Proving the ground-state spin of a seven-site cluster with nine bonds as a hopping varies

The seven sites have one orbital each, and the nine bonds are 1–2–3–4–5, 1–4, 1–5, 1–6, 2–7 and 3–6. The Hamiltonian is H = −t Σ hᵢⱼ + U Σ nᵢ↑nᵢ↓, where hᵢⱼ = Σσ (c†ᵢσ cⱼσ + h.c.) hops along a bond. Here t = 1 and U = 8, so energies are in units of t.

Let H(λ) be this Hamiltonian with the hopping on 3–4 multiplied by λ. E(S) is the finite model's lowest energy with four electrons and total spin S. Which spin is lowest at each point of 1 ≤ λ ≤ 2.4?

Lower bounds are rounded down, intervals where the spin is proved are rounded inwards, and those that contain a crossing outwards. Percentages come from the printed intervals.

Values on a grid prove nothing in between, but each E is a minimum of functions linear in λ, and so is concave. It therefore lies above the chord through any two lower bounds, between their points, and below the straight line ⟨H(λ)⟩ of any one trial state, whose slope is that state's hopping energy on the scaled bonds per unit λ. The lower bounds below come from verified Cholesky factorizations (the numbers of multiplets are 196 for S = 0 and 210 for S = 1; 0.4 s in all), and the lines from the lowest state at each point, rounded upwards.

λ | E(0) ≥ | line above E(0) | E(1) ≥ | line above E(1) | other spins ≥
1 | −5.8585 | −5.4639 − 0.3945λ | −5.8232 | −5.3469 − 0.4761λ | −4.4918
1.3 | −5.9998 | −5.2925 − 0.544λ | −5.9854 | −5.2024 − 0.6022λ | −4.6903
1.5 | −6.1175 | −5.1707 − 0.6311λ | −6.1133 | −5.1004 − 0.6752λ | −4.8323
1.6 | −6.1826 | −5.109 − 0.6709λ | −6.1825 | −5.0486 − 0.7086λ | −4.9059
1.65 | −6.2166 | −5.078 − 0.69λ | −6.2184 | −5.0226 − 0.7246λ | −4.9432
1.8 | −6.3242 | −4.9852 − 0.7438λ | −6.3305 | −4.944 − 0.7702λ | −5.0574
2 | −6.4796 | −4.8621 − 0.8087λ | −6.4902 | −4.8384 − 0.8258λ | −5.2143
2.4 | −6.8261 | −4.6179 − 0.92λ | −6.8409 | −4.6195 − 0.9255λ | −5.5412

The lines above E(1) from λ = 2 and 2.4 meet at λ ≈ 2.1956, at a height of −6.6515. The nearest rival chord, under E(0), is at −6.6490 there and clears both ends too, so S = 1 on that whole interval. Between λ = 1.5 and 1.6, the chord under E(1) minus the line −5.1707 − 0.6311λ above E(0) goes from 0.00405 to −0.00204, which gives S = 0 from 1.5 up to 1.566. The points were chosen one at a time, each near the middle of a long stretch that was still open. Using every interval's chords and the lines from its two ends, they decide this much:

point added | proved | share of the range left open
1 and 2.4 | S = 0 on (1, 1.1); S = 1 on (2.34, 2.4) | 89%
2 | S = 0 on (1, 1.12); S = 1 on (1.95, 2.4) | 59%
1.5 | S = 0 on (1, 1.18) and (1.43, 1.53); S = 1 on (1.9, 2.4) | 44%
1.8 | S = 0 on (1, 1.18) and (1.43, 1.54); S = 1 on (1.73, 2.4) | 31%
1.3 | S = 0 on (1, 1.54); S = 1 on (1.73, 2.4) | 14%
1.6 | S = 0 on (1, 1.59); S = 1 on (1.71, 2.4) | 8.6%
1.65 | S = 0 on (1, 1.597); S = 1 on (1.609, 2.4) | 0.86%

The singlet and the triplet cross somewhere in 1.597 ≤ λ ≤ 1.609. At λ = 1.6 their lines' slopes are −0.6709 and −0.7086, so raising λ favours the triplet.